Weighted clusters for the mixed-spin (1, 1/2) XXZ model on a bond-depleted checkerboard lattice, J = (−0.3, −0.6, −1), Δ = −1.5

Spins 1 (A sites) and 1/2 (B and C sites) sit on an infinite checkerboard lattice with 1/3 of its bonds removed. Its 2D cell has four sites (A, B1, B2, C), and B1(1,0) is B1 shifted by (1,0) cells. Each cell's eight bonds form three symmetry classes:
class 1, J₁ = −0.3: A–B1, A–B1(1,0), A–B2, A–B2(1,0) (making one-dimensional strands)
class 2, J₂ = −0.6: A–C, A–C(0,1) (making chains)
class 3, J₃ = −1: B1–B1(1,0), B2–B2(1,0) (making chains)
H = Σ J (SˣᵢSˣⱼ + SʸᵢSʸⱼ + Δ SᶻᵢSᶻⱼ) counts each bond once, with Δ = −1.5 and ħ = 1. Bound the ground-state energy per site, e.

Bounds are rounded outwards (lower ones down, upper ones up), and the levels in the term-by-term sum down. Unless stated otherwise, gaps and percentages come from the printed numbers.

Let t₁, t₂, t₃ be the means of ⟨SˣSˣ + SʸSʸ⟩ over each class and z₁, z₂, z₃ those of ⟨SᶻSᶻ⟩ over each class. Then e = −0.3 t₁ − 0.3 t₂ − 0.5 t₃ + 0.45 z₁ + 0.45 z₂ + 0.75 z₃. One bond splits by its total Sᶻ, with levels −0.1125 ± √(369/6400), 0.225 in class 1; −0.225 ± √0.230625, 0.45 in class 2; −0.875, 0.125, 0.375 in class 3. Term by term, e ≥ −0.3527 − (1/2) × 0.7053 − (1/2) × 0.875 > −1.1429.

Any state bounds e from above. These repeat a unit along the given cell vectors, perhaps with commuting or disjoint gates on top, so that interval arithmetic can evaluate them on the infinite lattice.
optimized unit | repeated by | e ≤
four unentangled spins | (1,0) (0,1) | −0.4396
four spins with 8 commuting gates exp(−iθSᶻSᶻ), one a bond, in local axes | (1,0) (0,1) | −0.5790
one 12-site and one 4-site cluster | (3,−1) (1,1) | −0.5535
two 8-site clusters joined by four 4-site gates | (2,1) (2,−1) | −0.5926

For Anderson's cluster bound, spread one cell's total couplings, −1.2 for t₁, −1.2 for t₂, −2 for t₃, 1.8 for z₁, 1.8 for z₂ and 3 for z₃, over the matching terms in a cluster, to make an operator W. Averaged over its symmetry copies, ⟨W⟩ = 4e in the ground state, so e ≥ λ/4 for its lowest eigenvalue λ. The weights can be tuned, and other terms added with weights that cancel over equivalent places, since neither changes that average. These are five of 37 clusters tried with tuned weights, each the best trade-off of bound and simplicity in its size range, except IV, picked as a weaker contrast:
I, a triangle with three of its eight neighbours: A, B1, B1(1,0), C(0,1), B1(−1,0), B1(2,0)
II, a triangle with three of its eight neighbours and one further site: A, B1, B1(1,0), C(0,1), A(0,1), B1(−1,0), B1(2,0)
III, a triangle with five of its eight neighbours and one further site: A, B1, B1(1,0), C(0,1), A(0,1), A(1,0), A(−1,0), B1(−1,0), B1(2,0)
IV, A with its six neighbours and four further sites: A, C, C(0,1), B1, B2, B1(1,0), B2(1,0), B1(−1,0), B2(−1,0), B1(2,0), B2(2,0)
V, a triangle with its eight neighbours and one further site: A, B1, B1(1,0), C(0,1), C, A(0,1), B2, B2(1,0), A(1,0), A(−1,0), B1(−1,0), B1(2,0)

The table has certified lower bounds on e, with the number of free weights in brackets. The gap is from a row's best bound to the best trial state's energy, relative to that energy's magnitude, 0.5926.
cluster | sites | bonds by class | equal weights | tuned weights | added one- and two-site terms | added three-site terms | gap | seconds
I | 6 | 2+1+3 | −0.7822 | −0.7483 (2) | none free | none free | 26% | 0.1
II | 7 | 2+2+3 | −0.7203 | −0.6725 (4) | −0.6724 (5) | −0.6723 (7) | 13% | 0.3
III | 9 | 6+2+3 | −0.6823 | −0.6431 (8) | −0.6424 (12) | −0.6415 (26) | 8.3% | 2
IV | 11 | 4+2+6 | −0.7261 | −0.6919 (2) | −0.6900 (6) | none free | 16% | 1
V | 12 | 10+3+4 | −0.7020 | −0.6377 (16) | −0.6358 (30) | not run | 7.3% | 27
On V, tuned weights close 59% of the gap from −0.7020 and added one- and two-site terms 1.7%. The 9 sites of III beat the 11 of IV by 0.0485.

Number the sites of III from 1 to 9. Each row's terms share its weight evenly.
for | terms | equal weight | mean in a ground state of that W | tuned weight
t₁ | 1–2, 1–3 | −0.4 | 0.239 | −0.91
t₁ | 2–7, 3–6 | −0.4 | 0.474 | −0.44
t₁ | 6–9, 7–8 | −0.4 | 0.565 | 0.15
t₂ | 1–4 | −0.6 | 0.358 | −0.54
t₂ | 4–5 | −0.6 | 0.365 | −0.66
t₃ | 2–3 | −2/3 | 0.220 | −1.52
t₃ | 2–8, 3–9 | −4/3 | 0.352 | −0.48
z₁ | 1–2, 1–3 | 0.6 | −0.076 | 0.35
z₁ | 2–7, 3–6 | 0.6 | −0.051 | 0.93
z₁ | 6–9, 7–8 | 0.6 | −0.117 | 0.52
z₂ | 1–4 | 0.9 | −0.360 | 1.19
z₂ | 4–5 | 0.9 | −0.383 | 0.61
z₃ | 2–3 | 1 | −0.083 | 0.39
z₃ | 2–8, 3–9 | 2 | −0.135 | 2.61
Equal weights let t₁ be 0.239 on 1–2 but 0.565 on the equivalent 6–9. Tuning gives these two terms the weights −0.46 and 0.075, and both means become 0.423 in a mixture of the tuned W's lowest states. For total Sᶻ = 1/2, 3/2, 5/2, 7/2, 9/2, W's lowest levels are −2.5722, −2.5670, −2.5471, −2.4870, −1.8366, and no other sector goes below the least of them. With these rounded weights, interval Cholesky factorization proves W ≥ −2.5722, so e ≥ −0.6431.

That optimum still tells apart operators that the lattice makes equivalent. Added terms equalize the sets (a) and (b) in turn, each the best of up to four tried, using three of the four further free weights.
set | added terms | mean just before its turn | weight
(a) | Sᶻ₁Sᶻ₈, Sᶻ₁Sᶻ₉ | 0.001 | −0.089
(a) | Sᶻ₂Sᶻ₆, Sᶻ₃Sᶻ₇ | 0.025 | 0.089
(b) | (Sᶻ₁)² | 0.638 | 0.021
(b) | (Sᶻ₅)² | 0.641 | 0.025
(b) | (Sᶻ₆)², (Sᶻ₇)² | 0.589 | −0.046
The 14 earlier weights are now −0.844, −0.562, 0.206, −0.558, −0.642, −1.32, −0.68, 0.542, 0.804, 0.454, 1.143, 0.657, 0.814, 2.186. With this rounding, W ≥ −2.5696, so e ≥ −0.6424, a gain of 0.0007. With unrounded weights, the two steps bring 60% and 40% of the gain.

The best lower bound is the table's entry for V with added one- and two-site terms, whose certificate isn't printed. So −0.6358 ≤ e ≤ −0.5926, which is 0.1530 to 0.1962 below the unentangled state's −0.4396. Diagonalizing 12 sites with periods (2,−1) (1,1) gives an uncertified −0.6224.
uncertified mean | optimum of cluster V | best trial state | difference × coefficient in e
t₁ | 0.3628 | 0.3670 | −0.0013
t₂ | 0.4847 | 0.5180 | −0.0100
t₃ | 0.3023 | 0.2935 | 0.0044
z₁ | −0.0598 | −0.0350 | 0.0112
z₂ | −0.2530 | −0.1911 | 0.0279
z₃ | −0.1195 | −0.1049 | 0.0110
The last column adds up to 0.0432, which is cluster V's gap.

Retuning cluster III, without added terms, at other values of Δ gives these bounds, beside some of its uncertified means:
Δ | e ≥ | z₁ | z₂ | z₃
−3 | −0.9623 | −0.05 | −0.46 | −0.18
−2.5 | −0.8445 | −0.06 | −0.43 | −0.16
−2 | −0.7344 | −0.07 | −0.39 | −0.14
−1 | −0.5796 | −0.06 | −0.17 | −0.09
−0.5 | −0.5273 | −0.06 | −0.14 | −0.07
0.5 | −0.4488 | −0.05 | −0.09 | −0.04
Used as a trial state at another Δ, the original ground state has energy e + (−0.3 z₁ − 0.3 z₂ − 0.5 z₃)(Δ + 1.5), which can't be below that row's bound. Since e ≤ −0.5926, Δ = 0.5 gives 0.3 z₁ + 0.3 z₂ + 0.5 z₃ ≤ (−0.4488 + 0.5926)/(−2) ≤ −0.071 and Δ = −3 gives 0.3 z₁ + 0.3 z₂ + 0.5 z₃ ≥ (−0.9623 + 0.5926)/1.5 ≥ −0.247.